Cutting adenine into fragments: lower bounds in the Hubbard model

The molecule is C₅H₅N₅, with the SMILES Nc1ncnc2[nH]cnc12. Its 10 heavy atoms, numbered in that order, have one π orbital each, and the 11 bonds are 1–2–…–10, 2–10 and 6–10. The Hamiltonian is H = −t Σ hᵢⱼ + Σ εᵢnᵢ + U Σ nᵢ↑nᵢ↓, where hᵢⱼ = Σσ (c†ᵢσ cⱼσ + h.c.) hops along a bond. Here t = 1 and U = 4, so energies are in units of t. The site energy εᵢ is −3.5 on nitrogens 1 and 7, −0.5 on nitrogens 3, 5 and 9, and 0 elsewhere.

We bound E₀, the lowest energy of this finite lattice model with 12 π electrons, using interacting pieces of at most six atoms.

Bounds are rounded outwards (lower ones down, upper ones up, after a tiny safety margin that can shift even round values). Gaps and percentages come from the printed numbers.

From above, the best determinant found, which breaks spin symmetry with |n↑ − n↓| up to 0.76, gives −12.178 and a Lanczos vector of spin 0 over 44,100 determinants gives E₀ ≤ −13.335, with a hopping energy of −10.2. For a lower bound, put xᵢ = nᵢ − 1 and qᵢ = xᵢ²/2. Since Σxᵢ = 2, the on-site terms equal 4Σqᵢ − 3.5x₁ − 0.5x₃ − 0.5x₅ − 3.5x₇ − 0.5x₉ − 4.5, and any multiple μ(Σxᵢ − 2) can be subtracted. If H is cut into pieces, E₀ is at least the sum of their lowest eigenvalues, each taken over all electron numbers N and spins S (Anderson's bound).

Start with the pentagons and hexagons with linking pieces. A linking piece is a bond that those rings miss, with its neighbours if that makes at most six. Each term is shared equally among those of the three pieces that contain it. Here μ = 0.6, which leaves a constant of −3.3.

piece | how many | N, S | energy ≥
−h₁₂ − 0.5(h₂₃ + h₂,₁₀) + 4q₁ + 2(q₂ + q₃) + (4/3)q₁₀ − 4.1x₁ − 0.3x₂ − 0.55x₃ − 0.2x₁₀ | 1 | 5, 1/2 | −3.109
−0.5(h₂₃ + h₂,₁₀ + h₆,₁₀) − (h₃₄ + h₄₅ + h₅₆) + 2(q₂ + q₃ + q₆) + 4(q₄ + q₅) + (4/3)q₁₀ − 0.3(x₂ + x₆) − 0.55x₃ − 0.6x₄ − 1.1x₅ − 0.2x₁₀ | 1 | 6, 0 | −3.197
−(h₆₇ + h₇₈ + h₈₉ + h₉,₁₀) − 0.5h₆,₁₀ + 2q₆ + 4(q₇ + q₈ + q₉) + (4/3)q₁₀ − 0.3x₆ − 4.1x₇ − 0.6x₈ − 1.1x₉ − 0.2x₁₀ | 1 | 6, 0 | −4.763

So E₀ ≥ −3.3 − 3.109 − 3.197 − 4.763 = −14.369. The pieces' ground states disagree: ⟨h₆,₁₀⟩ is 0.86 in {2, 3, 4, 5, 6, 10} but 1.22 in {6, 7, 8, 9, 10} (the trial state has 1.03), and ⟨q₁₀⟩ is 0.082 in {1, 2, 3, 10} but 0.165 in {6, 7, 8, 9, 10} (the trial state has 0.141). Moving a little of a term to the piece where it contributes the higher energy raises the sum.

The next table tunes the shares, then adds a free-electron piece that spans the whole graph (its minimum is −Σ|one-electron levels|), and then lets overlapping pieces trade terms Sᵢ·Sⱼ, xᵢxⱼ and longer hops that cancel in the sum. Each entry has its own tuned μ. A piece that lies inside a larger one is dropped.

pieces | how many | atoms in each | equal | tuned | free piece | trades | gap/hopping energy | seconds
bonds | 11 | 2 | −19.384 | −18.806 | −16.737 | −16.737 | 33% | 2.1
stars (an atom and its neighbours) | 9 | 3–4 | −15.346 | −14.501 | −14.495 | −14.327 | 9.7% | 3.6
connected triples | 15 | 3 | −16.204 | −15.125 | −15.004 | −14.827 | 15% | 6.0
pentagons and hexagons with linking pieces | 3 | 4–6 | −14.365 | −14.093 | −14.075 | −14.015 | 6.7% | 6.2
connected sets of four | 23 | 4 | −15.636 | −14.163 | −14.163 | −13.987 | 6.4% | 25
bonds with all their neighbours | 10 | 4–6 | −15.018 | −13.952 | −13.952 | −13.751 | 4.1% | 28

For the bonds with all their neighbours, the three steps remove 63%, 0% and 12% of the equal shares' gap.

Here is a whole certificate on the bonds with all their neighbours, with the shares from the column “tuned” rounded. Here μ = 0.34, which leaves a constant of −3.82. A piece's slack is its mean in the trial state less its bound.

piece | copies | N, S | energy ≥ | slack
−0.38h₁₂ − 0.5h₂₃ − 0.11h₂,₁₀ − 0.33h₃₄ + 1.91q₁ + 1.37q₂ + 2.06q₃ + 0.41q₄ − 0.1q₁₀ − 1.64x₁ − 0.1x₂ − 0.32x₃ − 0.03x₄ | 1 | 7, 1/2 | −1.460 | 0.073
−0.62h₁₂ − 0.31h₂₃ − 0.8h₂,₁₀ − 0.46h₆,₁₀ − 0.43h₉,₁₀ + 2.09q₁ + 2.45q₂ + 0.33q₃ + 0.21q₆ + 0.32q₉ + 3.42q₁₀ − 2.2x₁ − 0.14x₂ − 0.06x₃ − 0.04x₆ − 0.11x₉ − 0.27x₁₀ | 1 | 7, 1/2 | −2.577 | 0.169
−0.19h₂₃ − 0.32h₃₄ − 0.18h₄₅ + 0.16q₂ + 1.21q₃ + 1.11q₄ + 0.23q₅ − 0.09x₂ − 0.26x₃ − 0.1x₄ − 0.12x₅ | 1 | 4, 0 | −0.486 | 0.048
−0.09h₂,₁₀ − 0.08(h₅₆ + h₆₇ + h₉,₁₀) − 0.17h₆,₁₀ + 0.02q₂ + 0.12(q₅ + q₇) + 0.55q₆ + 0.05q₉ + 0.69q₁₀ − 0.01x₂ + 0.01(x₅ + x₆) − 0.07x₇ − 0.02x₉ − 0.05x₁₀ | 1 | 8, 0 | −0.310 | 0.045
0.01q₉ + 0.02q₁₀ | 1 | 2, 0 or 2, 1 | −0.001 | 0.005
−0.35h₃₄ − 0.74h₄₅ − 0.4h₅₆ + 0.4q₃ + 2.4q₄ + 2.79q₅ + 0.27q₆ − 0.2x₃ − 0.21x₄ − 0.59x₅ − 0.15x₆ | 1 | 4, 0 | −1.046 | 0.113
−0.08h₄₅ − 0.13h₅₆ − 0.06h₆₇ − 0.05h₆,₁₀ + 0.08q₄ + 0.52q₅ + 0.38q₆ + 0.13q₇ + 0.04q₁₀ − 0.07x₅ − 0.08x₇ + 0.02x₁₀ | 1 | 6, 0 | −0.220 | 0.026
−0.39h₅₆ − 0.86h₆₇ − 0.32h₆,₁₀ − 0.5h₇₈ + 0.34q₅ + 2.59q₆ + 2.93q₇ + 0.21q₈ + 0.01q₁₀ − 0.07(x₅ + x₈) − 0.16x₆ − 2.97x₇ − 0.01x₁₀ | 1 | 6, 1 | −2.494 | 0.104
0.01q₇ − 0.01x₇ | 1 | 2, 0 | −0.006 | 0.002
−0.5h₇₈ − h₈₉ − 0.49h₉,₁₀ + 0.81q₇ + 3.79q₈ + 3.62q₉ − 0.08q₁₀ − 0.71(x₇ + x₉) − 0.27x₈ − 0.03x₁₀ | 1 | 4, 0 | −1.552 | 0.052

So E₀ ≥ −3.82 − 1.460 − 2.577 − 0.486 − 0.310 − 0.001 − 1.046 − 0.220 − 2.494 − 0.006 − 1.552 = −13.972. The slacks add up to 0.637, which is this certificate's gap, and 27% of that lies in the piece on {1, 2, 3, 6, 9, 10}. The best entry in the table of all the cuts gives −13.751 ≤ E₀ ≤ −13.335.